An electron in a layer with an electric field and a Neumann wall: Temple and Lehmann bounds

In effective atomic units, H = −½ d²/dz² − ½z acts in the 1D continuum region 0 < z < 2, with ψ = 0 at z = 0 and ∂ψ/∂z = 0 at z = 2. The electric force is 0.5, towards the right wall. Enclose E, the second level.

Bounds, including intermediate ones, are rounded outwards (lower ones down, upper ones up). Gaps and percentages come from the printed numbers.

If E < ρ ≤ E₃, the third level, then (H − E)(H − ρ) ≥ 0. That gives Temple's E ≥ ⟨H⟩ − variance/(ρ − ⟨H⟩) whenever ⟨H⟩ < ρ. Since −½z ≥ −1, and the third level without it is at least 7.71, E₃ ≥ 6.710. Rounding down, take ρ = 6.7.

Put z = 2x and write ψ = f(x). On 0 < x < 1,
  Hf = [−f″ − 8x f]/8.
The measure is dx, and f needs f(0) = 0 and f′(1) = 0. The first three basis functions are
  f₁ = 2x − x²,  Hf₁ = 1/4 − 2x² + x³
  f₂ = 3x² − 2x³,  Hf₂ = −3/4 + (3/2)x − 3x³ + 2x⁴
  f₃ = 4x³ − 3x⁴,  Hf₃ = −3x + (9/2)x² − 4x⁴ + 3x⁵
i, j | ⟨fᵢ, fⱼ⟩ | ⟨fᵢ, Hfⱼ⟩ | ⟨Hfᵢ, Hfⱼ⟩
1, 1 | 8/15 | −1/5 | 73/560
1, 2 | 13/30 | −163/840 | 1/40
2, 2 | 13/35 | −19/140 | 719/5040
1, 3 | 38/105 | −151/840 | 1/840
2, 3 | 9/28 | −89/840 | 103/1008
3, 3 | 2/7 | −13/210 | 4343/27720

The 2×2 secular equation 7280ε² − 15176ε − 7417 = 0 has roots −0.40863 and 2.4933 (rounded up), so E ≤ 2.4933. Lehmann's vector, which maximizes the Temple bound, is near
  f = 5f₁ − 6f₂ = 10x − 23x² + 12x³,
  Hf = 23/4 − 9x − 10x² + 23x³ − 12x⁴,
with ⟨H⟩ = 369/148 ≈ 2.493 and variance 3.567. Subtracting 3.567/4.207 ≈ 0.848 gives E ≥ 1.645.
The 3×3 secular equation 2112ε³ − 21468ε² + 30731ε + 16347 = 0 has roots −0.40985, 2.2756 and 8.2992 (rounded up), so E ≤ 2.2756. Lehmann's vector is near
  f = 2f₁ + f₂ − 4f₃ = 4x + x² − 18x³ + 12x⁴,
  Hf = −1/4 + (27/2)x − 22x² − x³ + 18x⁴ − 12x⁵,
with ⟨H⟩ = 429/188 ≈ 2.2819 and variance 0.2313. Subtracting 0.2313/4.418 ≈ 0.0524 gives E ≥ 2.2295.

More polynomials close the gap, which is given relative to Δ = E₃ − E ≈ 4.94:
functions | Ritz upper | Temple with Ritz's vector | Lehmann lower | gap/Δ | seconds
2 | 2.50 | 1.64 | 1.64 | 0.17 | 0.002
3 | 2.276 | 2.223 | 2.230 | 0.0093 | 0.004
4 | 2.2630 | 2.2367 | 2.2543 | 0.0018 | 0.004
5 | 2.260577 | 2.260466 | 2.260493 | 1.7e-5 | 0.005
7 | 2.26056774 | 2.26056712 | 2.26056751 | 4.7e-8 | 0.009

The lower bound that each floor gives, with three functions (the last is min Hψ/ψ for a polynomial with two nodes):
floor | ρ | Lehmann
potential's minimum | 6.71 | 2.2306
local energy | 7.2 | 2.2355
At ρ = 6.7, raising the lower bound from 2.230 to 2.26056751 closes 66% of the 3-function gap.

Local-energy bounds on the same level with ∂ψ/∂z = −σψ at z = 2:
σ | lower | upper
0 | 2.2605 | 2.2606
0.5 | 2.4870 | 2.4871
5 | 3.6136 | 3.6137
∞ (ψ = 0) | 4.4374 | 4.4375